Closing an energy window from both sides: 6 electrons in 6 orbitals of BAs at 2.60 Å

BAs, with its nuclei 2.60 Å apart along z. We keep 6 electrons in 6 localized ROHF/def2-SVP orbitals of the triplet, and freeze the other 32. Filled in the mean field: 1 = s(B), 2 = px(As). Half filled: 3 = py(As), 4 = σ(B–As). Empty: 5 = px(B), 6 = σ*(B–As).

H = Σ h_pq E_pq + ½ Σ (pq|rs)(E_pq E_rs − δ_qr E_ps), where E_pq = a_p†a_q + b_p†b_q, and a and b annihilate up and down electrons. Our bounds are for this finite model, defined by these rounded integrals, with h_pq = h_qp, (pq|rs) = (qp|rs) = (rs|pq) and all others zero. All energies are in millihartree.
h11 = −1982, h22 = −1606, h33 = −1604, h44 = −1748, h55 = −1682, h66 = −1611, h14 = −106, h16 = −89, h25 = −48, h46 = −23
(11|11) = 446, (11|22) = 224, (11|33) = 213, (11|44) = 377, (11|55) = 424, (11|66) = 321, (22|22) = 347, (22|33) = 320, (22|44) = 244, (22|55) = 226, (22|66) = 299, (33|33) = 372, (33|44) = 240, (33|55) = 207, (33|66) = 302, (44|44) = 361, (44|55) = 353, (44|66) = 319, (55|55) = 440, (55|66) = 301, (66|66) = 355
(12|12) = 11, (13|13) = 6, (14|14) = 81, (15|15) = 81, (16|16) = 45, (23|23) = 19, (24|24) = 9, (25|25) = 39, (26|26) = 15, (34|34) = 9, (35|35) = 3, (36|36) = 16, (45|45) = 19, (46|46) = 87, (56|56) = 15
(11|14) = −14, (11|16) = 62, (11|25) = 64, (11|46) = 97, (22|14) = 46, (22|16) = −5, (22|25) = −45, (22|46) = −51, (33|14) = 49, (33|16) = −9, (33|25) = −42, (33|46) = −60, (44|14) = −16, (44|16) = 23, (44|25) = 32, (44|46) = 60, (55|14) = −27, (55|16) = 55, (55|25) = 65, (55|46) = 87, (66|14) = 43, (66|16) = 24, (66|25) = −4, (66|46) = −5
(12|15) = 26, (12|24) = 5, (12|26) = −3, (12|45) = −4, (12|56) = 9, (13|34) = 5, (13|36) = −4, (14|16) = 26, (14|25) = −19, (14|46) = −37, (15|26) = 4, (15|45) = −16, (15|56) = 20, (16|25) = 22, (16|46) = 32, (23|35) = −6, (24|26) = −8, (24|45) = 3, (24|56) = 6, (25|46) = 46, (26|45) = 3, (26|56) = −2, (34|36) = −8, (45|56) = 6

We want a narrow window on the energy E of the lowest triplet. Is the lower bound or the trial state more at fault? The variational 2-RDM (two-electron reduced density matrix) lower bound, or bootstrap, is a semidefinite program. Its unknowns are the one- and two-body moments (expectation values), and it minimizes ⟨H⟩ under conditions that the true state meets. The moments that it finds, the minimizer, need not be those of any state. They can be taken real, and averaged over spin rotations and the changes of orbitals' signs that leave H unchanged. For an open shell, averaging over rotations makes the program smaller but the bound weaker. We start with the sum rules ⟨N⟩ = 6, ⟨E_pq N⟩ = 6⟨E_pq⟩ and ⟨S²⟩ = 2, and with ⟨O†O⟩ ≥ 0 for every O that removes two electrons (the P condition), adds two (Q) or moves one (G). At each step we try further conditions, going on to larger ones, up to a limit, if none gains much. We shortlist them by their results, and from that list keep the cheapest that gains at least half as much as the best. We then try some larger trial states, and take the smallest that would gain more than that condition did. As if full CI were out of reach, we allow at most 160 coefficients.

For orbital 1, say, n1 = E11, m1 = 2 − n1, q1 = n1 − 1, S1 is its spin, and z1, s1 and d1 project on zero, single and double occupation. A configuration lists the number of electrons in each orbital. The upper bound comes from a cheap configuration-interaction (CI) trial state, here CI in the configurations 211200, 211101, 211002, 201210 and 111201, at −6497.501. Its main configurations, with their weights rounded down, are 211200 81.1%, 211101 15.6%, 211002 1.8%, 201210 1.1%, 111201 0.30%. We start from the minimizer's likeliest configuration, and add others, now and later, in order of their gains in perturbation theory. Numbers are computed in floating point unless they are called proved. Proved bounds are rounded outwards. Unproved energies and gains can be off by 1 in their last digit, as we round them so that they add up. Working uses the printed numbers, an expectation value given without working uses the unrounded moments, and a 0 may be a small number rounded.

Step 1. P, Q and G give −6542.902, which leaves a gap of 45.401. We show a few of the moments, rounded, in units of 10⁻⁴. We mostly pick ones that differ a lot from the trial state's, or that a test below depends on.
moment | meaning | trial state | minimizer
d5 | px(B) doubly occupied | 0 | 623
m2 | holes in px(As) | 10112 | 7595
q4 | excess electrons in σ(B–As) | 8066 | 4244
s4 | σ(B–As) singly occupied | 1561 | 4898
q4n6 | excess electrons in σ(B–As) times electrons in σ*(B–As) | −342 | −997
S4·S5 | spin correlation of σ(B–As) and px(B) | 0 | 449
E52E64 | electrons from px(As) to px(B) and from σ(B–As) to σ*(B–As) | 0 | −3012
Against the trial state, the minimizer changes the terms of H that move no electrons by +49.06. Among the others, it saves most on moving two electrons from px(As) and σ(B–As) to px(B) and σ*(B–As) (−27.11), then a pair from s(B) to px(B) (−25.30), then an electron from s(B) to σ(B–As) (−11.75).

Erdahl's T1 condition is ⟨O†O + OO†⟩ ≥ 0 for any sum O of products of three annihilators. The three-body terms cancel. T2 is like T1, but for products of a creator followed by two annihilators. The negative eigenvalues of the whole T1 matrix, over spin orbitals, add up to −12354 in those units, with most weight on products of the orbitals 125 (10%), 156 (9%), 146 (8%) and 245 (8%). Those of T2 add up to −32972, led by 5†25 (5%), 6†25 (4%), 2†16 (4%) and 1†15 (3%).

To find the numbered tests, we scan thousands of simple inequalities at the minimizer, and pick a few that it breaks, favouring short ones with a large estimated gain.

(1) The spin of σ(B–As) can couple to px(B) only while that holds one electron, and S4·S5 is −¾ in a singlet and ¼ in a triplet. So S4·S5 ≤ ¼ s5.
⟨¼ s5 − S4·S5⟩ = ¼(1118) − 449 = −169.5, which is impossible. The trial state gives 28.

(2) X = q4 + n6, the electrons in σ(B–As) and σ*(B–As) less 1, takes integer values, so X² ≥ X.
⟨X⟩ = ⟨q4 + n6⟩ = 4244 + 2285 = 6529
⟨X²⟩ = ⟨1 + n6 − s4 + 2 d6 + 2 q4n6⟩ = 10000 + 2285 − 4898 + 2(388) + 2(−997) = 6169
⟨½X(X − 1)⟩ = ½(6169) − ½(6529) = −180, which is impossible. The trial state gives 31. Mixing in 180/211 ≈ 85% of the trial state would repair it, so alone it can close at most that much of the gap.

Braces limit O to some orbitals. Three sets in braces give the orbitals for each of O's three factors. We can ask that a few orbitals have a positive reduced density matrix, with only the electron numbers and spins that the other orbitals can complete. Its higher moments are new unknowns, shared with any other condition on those orbitals.
A condition's cost is its number of Lagrange multipliers: one for an equation or inequality, and r(r + 1)/2 for each spin block with r rows, which makes 2034 for P, Q and G. Its least eigenvalue is that of its matrix at the current minimizer, in the moments' units, with a row for each distinct product of operators. Its gain is the rise in the bound when we add it and solve again. A density matrix has a row for each allowed state. Higher moments are chosen to make the least eigenvalue as large as possible, even where kept conditions share them.
To search for good orbitals for a type of condition, we estimate the gains of many choices, solve with up to three of the most promising, and list the best. Other candidates may just take the orbitals of a numbered test. In all we solve with 12 conditions, and list 6.
condition | cost | least eigenvalue | gain
(2) alone | 1 | – | 0.250
(2) for every choice of orbitals | 15 | – | 0.328
(1) for every choice of orbitals | 30 | – | 0.831
T1 on {5}{1,4}{4,6} | 34 | −357 | 3.711
T2 on {1,4} | 39 | −237 | 0.711
density matrix of {1,4,6} | 103 | −37 | 8.307
We keep the density matrix of {1,4,6}, and the gap falls to 37.094.

We can also lower the upper bound. The trial state has 9 coefficients, one for each spin-adapted configuration, and we try some with more.
trial state | coefficients | fall in energy
the same CI with 011220 and 011202 added | 11 | 10.182
the same CI with 011220, 011202, 201012, 111120, 011121, 021210, 101112 and 211020 added | 23 | 19.835
CI with a fixed number of electrons in each group of orbitals (2 in {1,5}, 2 in {2,3}, 2 in {4,6}) | 39 | 4.893
CISD (up to two electrons moved from 211200) | 96 | 15.523
We move to the same CI with 011220 and 011202 added, at −6507.683, and the gap falls to 26.912.

Step 2. The unit is now 10⁻³.
moment | meaning | trial state | minimizer
m2 | holes in px(As) | 1012 | 794
q4 | excess electrons in σ(B–As) | 819 | 467
S2·S5 | spin correlation of px(As) and px(B) | 0 | −90
S3·S6 | spin correlation of py(As) and σ*(B–As) | 28 | 55
E52E64 | electrons from px(As) to px(B) and from σ(B–As) to σ*(B–As) | 0 | −266

The negative eigenvalues of T1 add up to −881, led by 125 (10%), 156 (10%), 245 (9%) and 225 (6%). Those of T2 add up to −2223, led by 5†25 (7%), 1†15 (4%), 6†25 (4%) and 6†26 (4%).

(3) The spin of px(B) can't pair fully with px(As) and py(As) at once. They have spin j ≤ 1, and its product with a spin ½ is at least −(j + 1)/2. So S5·(S2 + S3) ≥ −s5.
⟨s5 + S2·S5 + S3·S5⟩ = 100 + (−90) + (−63) = −53, which is impossible. The trial state gives 15.1.

(4) The spin of py(As) can couple to σ*(B–As) only while that holds one electron. So S3·S6 ≤ ¼ s6.
⟨¼ s6 − S3·S6⟩ = ¼(161) − 55 = −14.75, which is impossible. The trial state gives 10.2. So alone it can close at most 14.75/24.95 ≈ 59% of the gap.

We solve with 23 conditions, and list 9. From a long list like this one we also drop some at random, but never the best of all.
condition | cost | least eigenvalue | gain
(4) alone | 1 | – | 0.340
density matrix of {3,6} | 15 | −7.5 | 0.347
T1 on {5}{1,4}{4,6} | 34 | −14 | 0.783
(3) for every choice of orbitals | 60 | – | 0.318
density matrix of {2,3,5} | 103 | −1.9 | 1.333
density matrices of {1,2,5}, {2,3,5} and {3,4,6} | 309 | −2.3 | 3.192
T1 on {1,2,4,5,6} | 875 | −53 | 7.502
density matrices of {1,2,4,5} and {2,4,5,6} | 1626 | −1.2 | 7.725
T2 on {1,2,5,6}†{1,2,5}{1,4,5} | 1896 | −25 | 2.393
We keep T1 on {1,2,4,5,6}, and the gap falls to 19.410.

trial state | coefficients | fall in energy
the same CI with 111120 and 011121 added | 17 | 5.325
the same CI with 111120, 011121, 201012 and 021210 added | 19 | 8.976
the same CI with 111120, 011121, 201012, 021210, 101112, 111102, 011022 and 021111 added | 29 | 10.937
CI with at most two singly occupied orbitals | 90 | −46.835
We move to the same CI with 111120, 011121, 201012 and 021210 added, at −6516.659, and the gap falls to 10.434.

Step 3. The unit is now 10⁻⁴.
moment | meaning | trial state | minimizer
m2 | holes in px(As) | 10146 | 8913
q4 | excess electrons in σ(B–As) | 7950 | 6038
m1q3 | holes in s(B) times excess electrons in py(As) | 0 | −172
S1·S3 | spin correlation of s(B) and py(As) | 1 | 167
E52E64 | electrons from px(As) to px(B) and from σ(B–As) to σ*(B–As) | −363 | −1542
Against the trial state, the minimizer changes the terms of H that move no electrons by +12.38. Among the others, it saves most on moving two electrons from px(As) and σ(B–As) to px(B) and σ*(B–As) (−10.71), then two electrons from s(B) and px(As) to px(B) and σ*(B–As) (−3.50), then two electrons from s(B) and σ(B–As) to σ*(B–As) (−3.29).

The negative eigenvalues of T1 add up to −1461, led by 346 (23%), 345 (12%), 135 (8%) and 336 (8%). Those of T2 add up to −5621, led by 6†46 (8%), 6†26 (7%), 6†36 (6%) and 1†13 (5%).

(5) An orbital that is empty or doubly occupied acts as a spin ½ (Anderson's pseudospin), which adding a pair flips. W = ¼[(n1 − 1)(n3 − 1) − (E13² + E31²)] is a product of the pseudospins of s(B) and py(As). It is ¼ or −¾ if neither is singly occupied, and otherwise 0. So W ≤ ¼(1 − s3).
⟨¼(1 − s3) − W⟩ = ⟨¼ − ¼ q3 − ¼ s3 + ¼ m1q3 + ½ E31²⟩ = 2500 − ¼(83) − ¼(9894) + ¼(−172) + ½(−12) ≈ −43, which is impossible. The trial state gives 0.

(6) W = S1·S2 − 3 S1·S3 vanishes unless s(B) has an unpaired electron. If only orbital 2 has one too, W ≥ −¾, and if only 3 has, W ≥ −¾. If both have, W is −½ in the quartet and ½ ± ½√13 in the doublets. So, rounding down, W ≥ −(11/8) s1.
⟨(11/8) s1 + S1·S2 − 3 S1·S3⟩ = (11/8)(250) + (−116) − 3(167) ≈ −273, which is impossible. The trial state gives 91. So alone it can close at most 273/364 ≈ 75% of the gap.

We solve with 13 conditions, and list 8.
condition | cost | least eigenvalue | gain
(6) alone | 1 | – | 0.100
(5) for every choice of orbitals | 30 | – | 0.099
density matrix of {3,4,6} | 103 | −24 | 1.470
density matrix of {1,2,3} | 103 | −15 | 0.331
T1 on {3}{1,4,5,6}{1,2,4,5,6} | 355 | −208 | 1.261
T1 on {1,2,3,4,6} | 875 | −208 | 0.953
density matrices of {1,2,4,5} and {2,4,5,6} | 1626 | −4.1 | 2.680
T2 on {1,3,4,6} | 2380 | −268 | 1.276
We keep the density matrix of {3,4,6}, and the gap falls to 8.964.

trial state | coefficients | fall in energy
the same CI with 011022 and 111102 added | 23 | 1.195
the same CI with 011022, 111102, 021111 and 101112 added | 29 | 1.961
the same CI with 011022, 111102, 021111, 101112, 201111, 211020, 121110 and 101211 added | 39 | 3.031
multireference CISD (up to two electrons moved from 211200 or 211101) | 154 | 2.622
We move to the same CI with 011022, 111102, 021111 and 101112 added, at −6518.620, and the gap falls to 7.003.

Step 4.
moment | meaning | trial state | minimizer
d6 | σ*(B–As) doubly occupied | 243 | 257
m2 | holes in px(As) | 10153 | 8808
q4 | excess electrons in σ(B–As) | 7940 | 5934
S2·S6 | spin correlation of px(As) and σ*(B–As) | 307 | 445
E52E64 | electrons from px(As) to px(B) and from σ(B–As) to σ*(B–As) | −354 | −1480

The negative eigenvalues of T1 add up to −865, led by 346 (15%), 235 (12%), 236 (10%) and 335 (8%). Those of T2 add up to −3569, led by 6†26 (9%), 5†35 (6%), 6†46 (6%) and 1†13 (4%).

(7) The spin of px(As) can couple to σ*(B–As) only while that holds one electron. So S2·S6 ≤ ¼ s6.
⟨¼ s6 − S2·S6⟩ = ¼(1603) − 445 ≈ −44, which is impossible. The trial state gives 95. So alone it can close at most 44/139 ≈ 32% of the gap.

We solve with 7 conditions, and list 6.
condition | cost | least eigenvalue | gain
(7) alone | 1 | – | 0.067
(7) for every choice of orbitals | 30 | – | 0.079
density matrices of {1,3,4}, {1,3,5}, {2,3,5} and {2,4,6} | 412 | −18 | 0.821
density matrix of {2,4,5,6} | 813 | −3.8 | 1.533
density matrices of {1,2,4,5} and {2,4,5,6} | 1626 | −3.9 | 2.193
all of T1 | 2695 | −100 | 0.840
We keep the density matrix of {2,4,5,6}, and the gap falls to 5.470.

trial state | coefficients | fall in energy
the same CI with 211020 and 201111 added | 33 | 0.735
the same CI with 211020, 201111, 121110 and 101211 added | 39 | 1.070
the same CI with 211020, 201111, 121110, 101211, 021012, 111021, 221010 and 121011 added | 47 | 1.393
multireference CISD (up to two electrons moved from 211200 or 211101) | 154 | 0.661
The condition gained more, so the trial state stays.

Step 5.
moment | meaning | trial state | minimizer
m2 | holes in px(As) | 10153 | 8952
q4 | excess electrons in σ(B–As) | 7940 | 6150
z2 | px(As) empty | 184 | 212
E61 | an electron from s(B) to σ*(B–As) | −461 | −782
E52E64 | electrons from px(As) to px(B) and from σ(B–As) to σ*(B–As) | −354 | −1293
Against the trial state, the minimizer changes the terms of H that move no electrons by +9.68. Among the others, it saves most on moving two electrons from px(As) and σ(B–As) to px(B) and σ*(B–As) (−8.58), then an electron from s(B) to σ*(B–As) (−4.28), then two electrons from s(B) and px(As) to px(B) and σ*(B–As) (−4.04).

The negative eigenvalues of T1 add up to −641, led by 236 (12%), 235 (12%), 233 (12%) and 346 (11%). Those of T2 add up to −1626, led by 1†13 (13%), 5†35 (7%), 2†23 (5%) and 5†33 (5%).

(8) The spin of py(As) can couple to px(As) only while that holds one electron. So S2·S3 ≤ ¼ s2.
⟨¼ s2 − S2·S3⟩ = ¼(8527) − 2161 = −29.25, which is impossible. The trial state gives 0.1.

We solve with 12 conditions, and list 7.
condition | cost | least eigenvalue | gain
(8) alone | 1 | – | 0.039
density matrix of {2,3} | 15 | −14 | 0.047
T2 on {2,3,5} | 423 | −74 | 0.096
density matrix of {1,3,4,6} | 813 | −3.8 | 0.824
T1 on {1,2,3,5,6} | 875 | −50 | 0.275
density matrices of {1,2,3,5} and {1,3,4,6} | 1626 | −4.4 | 1.261
density matrices of {1,2,4,5} and {2,4,5,6} | 1626 | −1.3 | 0.660
We keep the density matrix of {1,3,4,6}, and the gap falls to 4.646.

trial state | coefficients | fall in energy
the same CI with 211020 and 201111 added | 33 | 0.735
the same CI with 211020, 201111, 121110 and 101211 added | 39 | 1.070
the same CI with 211020, 201111, 121110, 101211, 021012, 111021, 221010 and 121011 added | 47 | 1.393
multireference CISD (up to two electrons moved from 211200 or 211101) | 154 | 0.661
We move to the same CI with 211020, 201111, 121110 and 101211 added, at −6519.690, and the gap falls to 3.576.

We stop here, at our limit of five steps.

T2′ extends T2 by letting each of its two squares add its own single annihilators, on any of the same orbitals, to O.
These five additions cost 2707. Leaving out each addition in turn would lose 0.000, 2.911, 0.000, 1.142 and 0.824. So the density matrix of {1,4,6}, for one, could now be dropped. For comparison, with the last trial state, P, Q and G would leave 7.363 with all of T1 at a cost of 2695, or 2.105 with all of T2′ at a cost of 30201.

For the member of the multiplet with Sz = S, which S₊ annihilates, instead of the average over rotations, P, Q and G alone would cost 5772 and leave an energy gap of 10.511.

For the conditions that we kept, the Lagrange multipliers write H as a constant plus terms with nonnegative expectation values (a sum-of-squares certificate, too long to print). Rounding them and the trial state, checking in exact arithmetic and rounding the result outwards proves −6523.267 ≤ E ≤ −6519.690.
Evaluating the certificate in the trial state shows where the remaining gap is, rounded so as to add up: 0.108 in P, 0.364 in Q, 1.198 in G, 0.047 in the density matrix of {1,4,6}, 0.744 in T1 on {1,2,4,5,6}, 0.656 in the density matrix of {2,4,5,6} and 0.459 in the density matrix of {1,3,4,6}. The other condition has under 0.001. Full CI, which is affordable here, gives −6520.017, so 0.327 of the gap is the trial state's own error.